A lower bound from overlapping impurity models for a C₁₄H₁₄ hydrocarbon with one hexagon in the Hubbard model

The molecule is C₁₄H₁₄, with the SMILES C=CC=C(C=C)c1cccc(C=C)c1. Its 14 carbons, numbered in that order, have one π orbital each, and the 14 bonds are 1–2–3–4–5–6, 7–8–…–13, 4–7, 7–14 and 11–14. The Hamiltonian is H = −Σ tᵢⱼhᵢⱼ + U Σ nᵢ↑nᵢ↓, where hᵢⱼ = Σσ (c†ᵢσ cⱼσ + h.c.) hops along a bond. The hopping tᵢⱼ is 1.1 on 1–2, 3–4, 5–6 and 12–13, 0.9 on 2–3, 4–5, 4–7 and 11–12, and 1 on the other bonds, with U = 4.

We bound E₀, the lowest energy of this finite lattice model with 14 π electrons, by writing H as small impurity models plus free electrons.

Bounds are rounded outwards (lower ones down, upper ones up). Gaps and their percentages come from the printed numbers.

The Hückel levels are ±2.248, ±1.869, ±1.419, ±1.287, ±1.031, ±0.745 and ±0.497, so 14 free electrons close a shell below a gap of 0.994. The best determinant found, which breaks spin symmetry with |n↑ − n↓| up to 0.84, gives −6.585 and a matrix-product state of bond dimension 320 gives E₀ ≤ −8.456. The difference, 1.871, serves as the correlation energy.

Let P be the spin-summed density matrix of free electrons at a temperature τ. For τ = 1, the best of seven tried for single atoms, the chemical potential is 0.00 and the occupations, each rounded from its full value, are 1.81, 1.73, 1.61, 1.57, 1.47, 1.36, 1.24, 0.76, 0.64, 0.53, 0.43, 0.39, 0.27 and 0.19. In P, atom i is tied to just one other orbital, its bath fᵢ ∝ Σ Pᵢⱼcⱼ over j ≠ i. Since 4n↑n↓ = 2(n − 1)² + 2(n − 1), we take from H, for each atom, the two-orbital piece 2(nᵢ − 1)² − vΣσ(c†ᵢσfᵢσ + h.c.), with fᵢ normalized. What remains has no interaction, and the lowest energies of all the parts add up to a lower bound, although the fᵢ overlap. A piece's lowest energy is 1 − √(1 + 4v²). Below, fᵢ is row i of 100P, rounded and without its smallest entries; v is tuned; and the slack is the piece's mean in the trial state less its bound.

atom | fᵢ ∝ | v | energy ≥ | slack
1 | 48c₂ − 3c₄ | 0.47 | −0.3725 | 0.034
2 | 48c₁ + 36c₃ − 2c₅ − 2c₇ | 0.71 | −0.7368 | 0.089
3 | 43c₄ + 36c₂ − 3c₆ − 2c₈ − 2c₁₄ | 0.58 | −0.5316 | 0.125
4 | 43c₃ + 34c₅ + 33c₇ − 3c₁ − 2c₉ − 2c₁₁ | 0.69 | −0.7043 | 0.155
5 | 48c₆ + 34c₄ − 2c₂ − 2c₈ − 2c₁₄ | 0.68 | −0.6881 | 0.081
6 | 48c₅ − 3c₃ − 2c₇ | 0.48 | −0.3863 | 0.030
7 | 39c₈ + 39c₁₄ + 33c₄ − 5c₁₀ − 2c₂ − 2c₆ − 2c₁₂ | 0.76 | −0.8195 | 0.147
8 | 41c₉ + 39c₇ − 5c₁₁ − 2c₃ − 2c₅ | 0.58 | −0.5316 | 0.106
9 | 41c₈ + 41c₁₀ − 5c₁₄ − 2c₄ − 2c₁₂ | 0.67 | −0.6721 | 0.096
10 | 41c₉ + 39c₁₁ − 5c₇ − 3c₁₃ | 0.58 | −0.5316 | 0.104
11 | 39c₁₀ + 39c₁₄ + 34c₁₂ − 5c₈ − 2c₄ | 0.71 | −0.7368 | 0.144
12 | 48c₁₃ + 34c₁₁ − 2c₇ − 2c₉ | 0.68 | −0.6881 | 0.082
13 | 48c₁₂ − 3c₁₀ − 3c₁₄ | 0.47 | −0.3725 | 0.027
14 | 39c₇ + 39c₁₁ − 5c₉ − 3c₁₃ − 2c₃ − 2c₅ | 0.57 | −0.5165 | 0.109

The 14 pieces add up to at least −8.2883. H's one-body matrix less theirs has eigenvalues e = ±0.488, ±0.275, ±0.085, ±0.048, ±0.002 (twice) and ±0.001, and the remainder is Σ e(n − 1) over those orbitals. With 14 electrons Σ e(n − 1) is at least −1.803, so E₀ ≥ −1.803 − 8.2883 = −10.0913. The 14 pieces' slacks add up to 1.329, which is 81% of the 1.6353 between this and the upper bound. The pieces take so much hopping that the gap at the Fermi level shrinks from 0.994 to almost nothing in the remainder.

With P unrounded, τ sets how far the baths reach. A piece can also be a bond with its baths (orthogonalized to it and each other), any one-body terms and tuned shares of U. Each bound is found and verified in about 0.4 s for atoms and 2.5 s for bonds, and gaps are shares of the correlation energy.

τ | neighbours' share of Σ Pᵢⱼ², i ≠ j | E₀ ≥ from 14 atoms | gap | E₀ ≥ from 14 bonds | gap
0.1 | 89% | −11.533 | 164% | −9.389 | 50%
0.2 | 90% | −11.249 | 149% | −9.356 | 48%
0.3 | 93% | −10.858 | 128% | −9.294 | 45%
0.5 | 96% | −10.353 | 101% | −9.117 | 35%
0.7 | 98% | −10.163 | 91% | −8.974 | 28%
1 | 99% | −10.093 | 87% | −8.873 | 22%
2 | 99.9% | −10.136 | 90% | −9.016 | 30%

Without baths, the bounds and gaps are −18.191 (520%) for atoms, −13.834 (287%) for bonds, −10.327 (100%) for triples and −9.289 (45%) for connected sets of four. At best, −8.873 ≤ E₀ ≤ −8.456. At other U, the best of those temperatures give:

U | best determinant | E₀ ≤ | τ | E₀ ≥ from atoms | gap | τ | E₀ ≥ from bonds | gap
0.5 | −16.4407 | −16.5098 | 0.2 | −16.6137 | 150% | 0.1 | −16.5295 | 29%
1 | −14.690 | −14.966 | 0.3 | −15.312 | 125% | 0.1 | −15.044 | 28%
2 | −11.193 | −12.288 | 0.5 | −13.201 | 83% | 0.7 | −12.531 | 22%
8 | −3.459 | −4.818 | 2 | −6.409 | 117% | 2 | −5.194 | 28%